An electron in a hexagonal nanocrystal with 13 facets

In nm, the crystal is cut out by z ≥ −5, x + z ≤ 9 and 2x − z ≤ 12, with their images under rotations by 60° about z. Bound the lowest eigenvalue λ of the continuum −∇² with hard walls, and the confinement energy 38.1λ/m meV for an effective mass of m = 0.13 electron masses.

Bounds are rounded outwards (lower ones down, upper ones up). Gaps, percentages and energies in meV come from the printed bounds.

facet | copies | corners | area | distance from (0, 0, 1) | copies×area/distance
z = −5 | 1 | (−7/2, −7√3/6, −5), (0, −7√3/3, −5), (7/2, −7√3/6, −5), (7/2, 7√3/6, −5), (0, 7√3/3, −5), (−7/2, 7√3/6, −5) | 49√3/2 | 6 | 49√3/12
x + z = 9 | 6 | (7, −7√3/3, 2), (7, 7√3/3, 2), (0, 0, 9) | 49√6/3 | 4√2 | 49√3/2
2x − z = 12 | 6 | (7/2, −7√3/6, −5), (7/2, 7√3/6, −5), (7, 7√3/3, 2), (7, −7√3/3, 2) | 49√15/4 | 13√5/5 | 735√3/26

The volume is 49√3 + 784√3/3 + 637√3/2 = 3773√3/6, and a ball of that volume has a lower level (Faber–Krahn), so λ ≥ 0.2422. A trial state that is constant on scaled copies of the surface gives λ ≤ π²Σ(area/distance)/(3×volume) ≈ π²×98.472/(3×1089.2), at most 0.2975.

The section at height z has the area S = 72√3 + 12√3 z + √3 z²/2 for −5 ≤ z ≤ 2 and 162√3 − 36√3 z + 2√3 z² for 2 ≤ z ≤ 9. By Faber–Krahn in the plane it costs at least V = (2.4048255…)²π/S, so the lowest level of −f″ + Vf is a lower bound. With each slab's least V, integrate −f″ + Vf = 0.22f downwards from f(9) = 0:

down to z | largest S | V ≥ | −f′/f
8.5 | 0.8660 | 20.9 | 4.64
8 | 3.464 | 5.24 | 2.41
7.5 | 7.794 | 2.33 | 1.63
7 | 13.86 | 1.31 | 1.22
6.5 | 21.65 | 0.839 | 0.958
6 | 31.18 | 0.582 | 0.774
5.5 | 42.44 | 0.428 | 0.635
5 | 55.43 | 0.327 | 0.523
4.5 | 70.148 | 0.259 | 0.430
4 | 86.60 | 0.209 | 0.350
3.5 | 104.8 | 0.173 | 0.277
3 | 124.7 | 0.145 | 0.210
2.5 | 146.4 | 0.124 | 0.146
2 | 169.7 | 0.107 | 0.083
1.5 | 169.7 | 0.107 | 0.025
1 | 157.8 | 0.115 | −0.028
0.5 | 146.4 | 0.124 | −0.077
0 | 135.3 | 0.134 | −0.125
−0.5 | 124.7 | 0.145 | −0.174
−1 | 114.5 | 0.158 | −0.225
−1.5 | 104.8 | 0.173 | −0.280
−2 | 95.48 | 0.190 | −0.343
−2.5 | 86.60 | 0.209 | −0.421
−3 | 78.16 | 0.232 | −0.525
−3.5 | 70.148 | 0.259 | −0.684
−4 | 62.57 | 0.290 | −0.985
−4.5 | 55.43 | 0.327 | −1.82
−5 | 48.71 | 0.372 | −17.1

With no node, λ ≥ 0.22. Among states even under x → −x and y → −y, Liu's Crouzeix–Raviart bound (8892 faces) puts the first two levels above 0.236 and 0.455. Given the second, Lehmann–Goerisch turns each Ritz upper bound into a lower one, here with polynomials on 57 tetrahedra:

degree | functions | lower | upper | gap/upper | time
2 | 72 | 0.248 | 0.262 | 5.3% | 20 ms
3 | 246 | 0.25551 | 0.25610 | 0.23% | 40 ms
4 | 588 | 0.25579 | 0.25590 | 0.043% | 80 ms
6 | 2004 | 0.255852 | 0.255866 | 0.0055% | 0.4 s

With 0.255852 ≤ λ ≤ 0.255866, the energy is 74.9843 to 74.9885 meV, of which Faber–Krahn proves 95% and the slices 86%. The lowest level that is odd under x → −x lies in [0.51459, 0.51502], by the same method, so it is 75.82 to 75.96 meV higher.